Free energy of the five-state Potts ferromagnet on the prismatic pentagonal lattice

The infinite prismatic pentagonal lattice has sites A, B and C in each cell (x,y). The bonds are A–B, A–B(−1,0), A–C(0,−1), B–C, C–C(1,0) and their translates, where a bare letter means cell 0. Each site has one of the colours a, b, c, d, e, and δᵢⱼ is 1 for equal colours and 0 otherwise. The Boltzmann weight has a factor 3^δᵢⱼ for each bond. Z sums these weights on a box of N sites with free boundaries. Bound p = lim (ln Z)/N, which is −βf per site.

Bounds are rounded outwards (lower ones down, upper ones up). Gaps and percentages come from the printed numbers.

Give the states a, b, c, d, e independent probabilities (1/14, 1/14, 1/14, 5/7, 1/14) on A and B; (1/28, 1/28, 1/28, 6/7, 1/28) on C. By Gibbs–Bogoliubov, p is at least any state's entropy plus its mean log weight, here 0.8656 + (199/196) ln 3, so p ≥ 1.9810.

Order the sites by y, then x, then letter, and write the weight as a product of one factor W per site, which depends on that site and on a few earlier ones, its shield. Summing over the last site turns its W into a number R(shield), and so on backwards, so each site multiplies Z by between min R and max R. Moving a positive factor from some sites in one W to their translates in another leaves p unchanged, and can make R more even. Each site is numbered 0, and its shield 1, 2, … is the first k of its list, but always includes those before the semicolon, with which it interacts.
A: B(−1,0), C(0,−1); C(−1,0), C(1,−1), C(2,−1), C(3,−1), C(4,−1)
B: A; C(−1,0), C(1,−1), C(2,−1), C(3,−1), C(4,−1), C(−2,0)
C: B, C(−1,0); C(2,−1), C(1,−1), C(3,−1), C(4,−1), C(−2,0)
Shield states are listed up to permuting the colours.

With nothing moved, only the sites that interact with site 0 matter.
A: W = 3^(δ₀₁ + δ₀₂), so R(aa) = 9 + 4 = 13, R(ab) = 2×3 + 3 = 9.
B: W = 3^δ₀₁, and R = 3 + 4 = 7 always.
C: W = 3^(δ₀₁ + δ₀₂), so R(aa) = 9 + 4 = 13, R(ab) = 2×3 + 3 = 9.
Hence 9 × 7 × 9 ≤ e^(3p) ≤ 13 × 7 × 13, and 2.113 ≤ p ≤ 2.359.

At k = 2, move factors from 1,2 of C to 0,2 of B.
A: W = 3^(δ₀₁ + δ₀₂), so R(aa) = 9 + 4 = 13, R(ab) = 2×3 + 3 = 9.
B: W = 3^δ₀₁ · (10/7)^δ₀₂, so R(aa) = 30/7 + 4 = 58/7, R(ab) = 3 + 10/7 + 3 = 52/7.
C: W = 3^(δ₀₁ + δ₀₂) · (7/10)^δ₁₂, so R(aa) = 63/10 + 4×7/10 = 91/10, R(ab) = 2×3 + 3 = 9.
Hence 9 × 52/7 × 9 ≤ e^(3p) ≤ 13 × 58/7 × 91/10, and 2.133 ≤ p ≤ 2.296.

At k = 3, move factors from 1,2 of A to 0,3 of B; 1,3 of A to 1,0 of C; 1,2 of B to 0,3 of A and 1,2 of C to 0,2 of B.
A: W = 3^(δ₀₁ + δ₀₂) · (9/13)^δ₁₂ · (26/27)^δ₁₃ · (10/9)^δ₀₃, so R(aaa) = R(abb) = 20/3 + 4×2/3 = 28/3, R(aab) = 81/13 + 10/13 + 3×9/13 = 118/13, R(aba) = 260/81 + 26/9 + 3×26/27 = 728/81, R(abc) = 2×3 + 10/9 + 2 = 82/9.
B: W = 3^δ₀₁ · (13/9)^δ₀₃ · (9/10)^δ₁₂ · (16/11)^δ₀₂, so R(aaa) = 312/55 + 4×9/10 = 102/11, R(aab) = 216/55 + 13/10 + 3×9/10 = 436/55, R(aba) = 13/3 + 16/11 + 3 = 290/33, R(abb) = 3 + 208/99 + 3 = 802/99, R(abc) = 3 + 16/11 + 13/9 + 2 = 782/99.
C: W = 3^(δ₀₁ + δ₀₂) · (27/26)^δ₀₁ · (11/16)^δ₁₂, so R(aaa) = R(aab) = 2673/416 + 4×11/16 = 3817/416, R(aba) = R(abb) = R(abc) = 81/26 + 3 + 3 = 237/26.
Hence 728/81 × 782/99 × 237/26 ≤ e^(3p) ≤ 28/3 × 102/11 × 3817/416, and 2.157 ≤ p ≤ 2.226.

At k = 4, move factors from 1,2 of A to 0,3 of B; 1,4 of A to 0,4 of B; 1,3 of A to 1,0 of C; 2,4 of A to 2,0 of C; 1,2 of B to 0,3 of A; 1,3 of B to 0,4 of A and 1,2 of C to 0,2 of B.
A: W = 3^(δ₀₁ + δ₀₂) · (11/16)^δ₁₂ · (23/24)^δ₁₄ · (24/25)^δ₁₃ · (27/28)^δ₂₄ · (8/7)^δ₀₃ · (25/22)^δ₀₄, so R(aaaa) = 7.1288 + 4×0.6099 ≈ 9.568, R(aaab) = 9.519, R(aaba) = 9.130, R(aabb) = 9.143, R(aabc) = 9.129, R(abaa) = 3.584 + 2.760 + 3×0.920 = 9.104, R(abab) = 9.107, R(abac) = 9.182, R(abba) = 9.428, R(abbb) = 9.543, R(abbc) = 9.565, R(abca) = 9.154, R(abcb) = 9.211, R(abcc) = 9.299, R(abcd) = 9.279.
B: W = 3^δ₀₁ · (16/11)^δ₀₃ · (24/23)^δ₀₄ · (7/8)^δ₁₂ · (22/25)^δ₁₃ · (40/27)^δ₀₂, so R(aaaa) = 8.274, R(aaab) = 8.091, R(aaba) = 7.956, R(aabb) = 7.842, R(aabc) = 7.825, R(abaa) = 7.951, R(abab) = 7.840, R(abac) = 3.840 + 1.304 + 0.918 + 2×0.880 = 7.822, R(abba) = 3.130 + 2.155 + 3 = 8.285, R(abbb) = 8.249, R(abbc) = 8.198, R(abca) = 8.066, R(abcb) = 8.000, R(abcc) = 7.999, R(abcd) = 7.980.
C: W = 3^(δ₀₁ + δ₀₂) · (25/24)^δ₀₁ · (28/27)^δ₀₂ · (27/40)^δ₁₂, so R(aaaa) = R(aaab) = R(aaba) = R(aabb) = R(aabc) = 105/16 + 4×27/40 = 741/80, and otherwise R = 665/72.
Hence, rounding outwards, 9.104 × 7.821 × 665/72 ≤ e^(3p) ≤ 9.569 × 8.286 × 741/80, and 2.162 ≤ p ≤ 2.200.

Next, arbitrary moved factors are optimized for each side separately, the lower one by a local search. The upper bound is then the Markov entropy decomposition, which replaces the entropy per site by that of a site given its shield. Gaps are relative to Δ = p − 1.9756, the gain over uniformly random states, which is 0.200 at the midpoint of the best bounds.
k | shield states | p ≥ | p ≤ | gap/Δ | time
1 | 5 | 2.113 | 2.359 | 123% | 0.1 s
2 | 6 | 2.133 | 2.295 | 81% | 0.2 s
3 | 15 | 2.161 | 2.215 | 27% | 0.2 s
4 | 45 | 2.1733 | 2.1815 | 4.1% | 0.3 s
5 | 156 | 2.1747 | 2.1779 | 1.6% | 0.8 s
6 | 606 | 2.1750 | 2.1774 | 1.2% | 10 s
7 | 2,565 | 2.17557 | 2.17650 | 0.47% | 4 s

Adding C(1,−1) for A, C(2,−1) for B and C(1,−1) for C at k = 4 divides the gap by 6.6, while adding C(3,−1) for A, C(4,−1) for B and C(4,−1) for C at k = 6 removes 25% of it. The Bethe approximation, 2.1702, lies 2.7% of Δ below the best lower bound. At k = 5, the upper bound is 2.359 with nothing moved, no better with one-site factors, 2.1827 with pairs, 2.1780 with triples and 2.1779 with four-site factors, as with all factors.

The local distribution that attains the k = 7 upper bound has, uncertified, ⟨δᵢⱼ⟩ = 0.452, against 0.609 in the product state. With the weight 3^(δᵢⱼ) changed to w^(δᵢⱼ), w = 30/11 gives p ≤ 2.10743 and w = 33/10 gives p ≤ 2.25144. As p is convex in ln w, with slope (5/3)⟨δᵢⱼ⟩, chords to p ≥ 2.17557 prove 0.428 ≤ ⟨δᵢⱼ⟩ ≤ 0.478, averaged over bonds. For the entropy s = p − (5/3)⟨δᵢⱼ⟩ ln(3) that means 1.300 ≤ s ≤ 1.393, out of ln 5 = 1.609.